Jaynes–Cummings–Hubbard model on the rectangular lattice at filling 2

Each site of the infinite rectangular lattice holds any number of photons a, and one two-level atom with lowering operator σ, so that n = a†a + σ†σ counts excitations. A site has 2 horizontal bonds and 2 vertical bonds.
H = −Σ_horizontal K_ij − 2 Σ_vertical K_ij + Σ u_i, with K_ij = a_i†a_j + h.c. and u = −60σ†σ − 60(a†σ + σ†a).
Bound e, the lowest energy per site at mean density ⟨n⟩ = 2.

Bounds and percentage ranges are rounded outwards (lower ends down, upper ends up), and the tail's coefficients down. Gaps and other percentages come from the printed numbers.

Anderson's bound writes H as a sum of overlapping cluster Hamiltonians h, each at least its lowest level. A chemical potential handles the density: replacing u by v = u + 26n shifts e by 52. Each h conserves N = Σ n, so small N can be diagonalized (levels at or near the minimum are rounded down, to certified floors). For the tail of large N, h is bounded by a sum of one-site floors, since ±K_ij ≤ n_i + n_j, and a tangent to the lower polariton, −30 − √(900 + 3600n), gives u ≥ −6615/68 − (240/17)n.
A horizontal bond has h = −K₁₂ + (1/6)(v₁ + v₂). For N = 0…7 the lowest levels are 0, −12.133, −23.751, −24.494, −24.7617, −24.652, −24.259, −23.643. For whole n the floor is (50/51)n − 16.214 ≥ 0.96n − 16.214 on each end, so h ≥ 0.96N − 32.428, which is at least −24.748 from N = 8 on.
A vertical bond has 2 times the h of a horizontal bond.
So e ≥ −52 − 24.7617 − 49.5234 ≥ −126.286.

Trial states bound e from above. The best Gutzwiller product of one-site states that was found has probabilities P(0), P(1), … ≈ 0.001, 0.296, 0.458, 0.199, 0.041, 0.005, <0.001, … with |⟨a⟩| = 1.08 and |⟨σ⟩| = 0.36. From its unrounded amplitudes, on-site energy −118.376 and hopping −7.029 give e ≤ −125.405. Products of clusters of 2 sites, holding 1/2 of the vertical bonds, give −125.434. Those of 3 sites, holding 2/3 of the vertical bonds, give −125.446.

In the table, a cluster's bonds first have equal weights within a class, each with its share of its ends. Then each u, n and bond gets its own weight. The chemical potential is optimized for every entry. Sectors up to the listed N are certified one by one, on symmetric states, which hold the lowest level by Perron–Frobenius. Gaps from the reweighted bounds to −125.446 are relative to T = 7.04, the size of the hopping energy in the cluster product.
clusters | sites | N ≤ | states in the largest sector | e ≥ (equal) | e ≥ (reweighted) | gap | seconds
bonds | 2, 2 | 18 | 37 | −126.286 | −126.286 | 12% | 0.1
pairs of adjacent bonds of one class | 3, 3 | 17 | 596 | −125.970 | −125.964 | 7.4% | 2
4-rings | 4 | 18 | 3939 | −125.844 | −125.844 | 5.7% | 1

At the optimum the 4-site cluster has N = 8, and P(n) ≈ 0.001, 0.255, 0.513, 0.207, 0.023, 0.001, <0.001, …, against 0.001, 0.291, 0.465, 0.200, 0.039, 0.004, <0.001, … in the cluster product. Thus −125.844 ≤ e ≤ −125.446, and the Gutzwiller bound is too high by 0.58% to 6.3% of T.

With the hopping scaled by s, using reweighted 4-rings:
s | e ≥ | Gutzwiller e ≤
1/4 | −120.756 | −120.479
1/2 | −122.328 | −121.988
3/4 | −124.058 | −123.666
5/4 | −127.660 | −127.176
3/2 | −129.498 | −128.971
2 | −133.228 | −132.612
As e is concave in s, the true hopping energy at s = 1 is at least (−133.228 + 125.446)/1 = −7.782 and at most (−125.446 + 120.756)/0.75 < −6.253.